Temple's inequality for Rydberg atoms with blockade on a graph of seven sites and twelve bonds

The bonds ⟨ij⟩ are 1–2, 2–3, 3–4, 3–5, 3–6, 3–7, 4–5, 4–6, 4–7, 5–6, 5–7, 6–7. Each atom is 0 or 1 (excited, at energy δ), and bonded atoms are never both excited. Each allowed flip has amplitude −g. Enclose the lowest eigenvalue E₀ for
  (a) g = 1 on site 1 and 2 elsewhere; δ = −4 on site 3 and −1 elsewhere
  (b) g = 1 on site 1, 2 on site 2 and 3 elsewhere; δ = 0 on site 2, 1 on site 3 and −4 elsewhere

Bounds on energies and overlaps are rounded outwards (lower ones down, upper ones up). Percentages come from the rounded numbers as printed.

(a) No off-diagonal element is positive, so by Perron–Frobenius some ground state is nonnegative and has every symmetry. Up to the site permutations (4 5 6 7) and (4 5), the amplitudes (with their weights) are ψ₁ on 0000000 (1), ψ₂ on 1000000 (1), ψ₃ on 0100000 (1), ψ₄ on 0010000 (1), ψ₅ on 0001000 (4), ψ₆ on 1010000 (1), ψ₇ on 1001000 (4), ψ₈ on 0101000 (4). The weight w counts the configurations that share an amplitude. H is symmetric for the squared norm Σ wψ², and ⟨H⟩ = Σ wψ(Hψ)/Σ wψ². On the amplitudes, H acts as
  (Hψ)₁ = −ψ₂ − 2ψ₃ − 2ψ₄ − 8ψ₅
  (Hψ)₂ = −ψ₁ − ψ₂ − 2ψ₆ − 8ψ₇
  (Hψ)₃ = −2ψ₁ − ψ₃ − 8ψ₈
  (Hψ)₄ = −2ψ₁ − 4ψ₄ − ψ₆
  (Hψ)₅ = −2ψ₁ − ψ₅ − ψ₇ − 2ψ₈
  (Hψ)₆ = −2ψ₂ − ψ₄ − 5ψ₆
  (Hψ)₇ = −2ψ₂ − ψ₅ − 2ψ₇
  (Hψ)₈ = −2ψ₃ − 2ψ₅ − 2ψ₈

Delete row and column 1. What is left maps (2, 3, 1, 1, 2, 1, 2) to (−14, −19, −6, −6, −15, −7, −12), so none of its levels is below the smallest entry-by-entry ratio of the second vector to the first (Barta). By interlacing, the second level of these equations is at least β = −15/2. Then ⟨(H − E₀)(H − β)⟩ ≥ 0 gives E₀ ≥ ⟨H⟩ − σ²/(β − ⟨H⟩), for a state of variance σ² with ⟨H⟩ < β (Temple), while E₀ ≤ ⟨H⟩.

ψ = (2, 2, 2, 2, 1, 2, 1, 1) has Hψ = (−18, −16, −14, −14, −8, −16, −7, −8), and
  ⟨ψ|ψ⟩ = 4 + 4 + 4 + 4 + 4 + 4 + 4 + 4 = 32
  ⟨ψ|Hψ⟩ = −36 − 32 − 28 − 28 − 32 − 32 − 28 − 32 = −248
  ⟨Hψ|Hψ⟩ = 324 + 256 + 196 + 196 + 256 + 256 + 196 + 256 = 1936
So ⟨H⟩ = −248/32 = −31/4 = −7.75 and σ² = 1936/32 − (248/32)² = 0.4375. In terms of the three sums, Temple's bound is (β⟨ψ|Hψ⟩ − ⟨Hψ|Hψ⟩)/(β⟨ψ|ψ⟩ − ⟨ψ|Hψ⟩), so E₀ ≥ [−(15/2)·(−248) − 1936]/[−(15/2)·32 + 248] = −19/2 = −9.5.

ψ = (16, 13, 13, 12, 8, 14, 6, 7) has Hψ = (−127, −105, −101, −94, −60, −108, −46, −56), and
  ⟨ψ|ψ⟩ = 256 + 169 + 169 + 144 + 256 + 196 + 144 + 196 = 1530
  ⟨ψ|Hψ⟩ = −2032 − 1365 − 1313 − 1128 − 1920 − 1512 − 1104 − 1568 = −11942
  ⟨Hψ|Hψ⟩ = 16129 + 11025 + 10201 + 8836 + 14400 + 11664 + 8464 + 12544 = 93263
So ⟨H⟩ = −11942/1530 = −5971/765 ≤ −7.8052 and σ² = 93263/1530 − (11942/1530)² ≈ 0.0346. Then E₀ ≥ [−(15/2)·(−11942) − 93263]/[−(15/2)·1530 + 11942] = −3698/467 ≥ −7.9187. This state's squared overlap with the ground state is at least (β − ⟨H⟩)/(β − E₀) (Eckart), and so by the lower bound at least 0.728.

Hence −7.9187 ≤ E₀ ≤ −7.8052, a gap of 4.0% of the trial energy's depth below the best unsymmetrized configuration (at −5). Numerically (uncertified) E₀ ≈ −7.8090, so the lower bound has 97% of the slack.

(b) Now
  (Hψ)₁ = −ψ₂ − 2ψ₃ − 3ψ₄ − 12ψ₅
  (Hψ)₂ = −ψ₁ − 4ψ₂ − 3ψ₆ − 12ψ₇
  (Hψ)₃ = −2ψ₁ − 12ψ₈
  (Hψ)₄ = −3ψ₁ + ψ₄ − ψ₆
  (Hψ)₅ = −3ψ₁ − 4ψ₅ − ψ₇ − 2ψ₈
  (Hψ)₆ = −3ψ₂ − ψ₄ − 3ψ₆
  (Hψ)₇ = −3ψ₂ − ψ₅ − 8ψ₇
  (Hψ)₈ = −3ψ₃ − 2ψ₅ − 4ψ₈

Delete row and column 7. What is left maps (5, 2, 5, 2, 3, 1, 3) to (−54, −16, −46, −14, −33, −11, −33), so β = −11.

ψ = (1, 4, 0, 0, 1, 1, 3, 0) has Hψ = (−16, −56, −2, −4, −10, −15, −37, −2), and
  ⟨ψ|ψ⟩ = 1 + 16 + 4 + 1 + 36 = 58
  ⟨ψ|Hψ⟩ = −16 − 224 − 40 − 15 − 444 = −739
  ⟨Hψ|Hψ⟩ = 256 + 3136 + 4 + 16 + 400 + 225 + 5476 + 16 = 9529
So ⟨H⟩ = −739/58 ≤ −12.7413 and σ² = 9529/58 − (739/58)² ≈ 1.9504. Then E₀ ≥ [−11·(−739) − 9529]/[−11·58 + 739] = −1400/101 ≥ −13.8614.

ψ = (3, 11, 1, 1, 2, 3, 7, 1) has Hψ = (−40, −140, −18, −11, −26, −43, −91, −11), and
  ⟨ψ|ψ⟩ = 9 + 121 + 1 + 1 + 16 + 9 + 196 + 4 = 357
  ⟨ψ|Hψ⟩ = −120 − 1540 − 18 − 11 − 208 − 129 − 2548 − 44 = −4618
  ⟨Hψ|Hψ⟩ = 1600 + 19600 + 324 + 121 + 2704 + 1849 + 33124 + 484 = 59806
So ⟨H⟩ = −4618/357 ≤ −12.9355 and σ² = 59806/357 − (4618/357)² ≈ 0.1947. Then E₀ ≥ [−11·(−4618) − 59806]/[−11·357 + 4618] = −9008/691 ≥ −13.0362. This state's squared overlap with the ground state is at least 0.950.

Hence −13.0362 ≤ E₀ ≤ −12.9355, a gap of 2.0% of the trial energy's depth below the best unsymmetrized configuration (at −8). Numerically E₀ ≈ −12.9485, so the lower bound has 87% of the slack.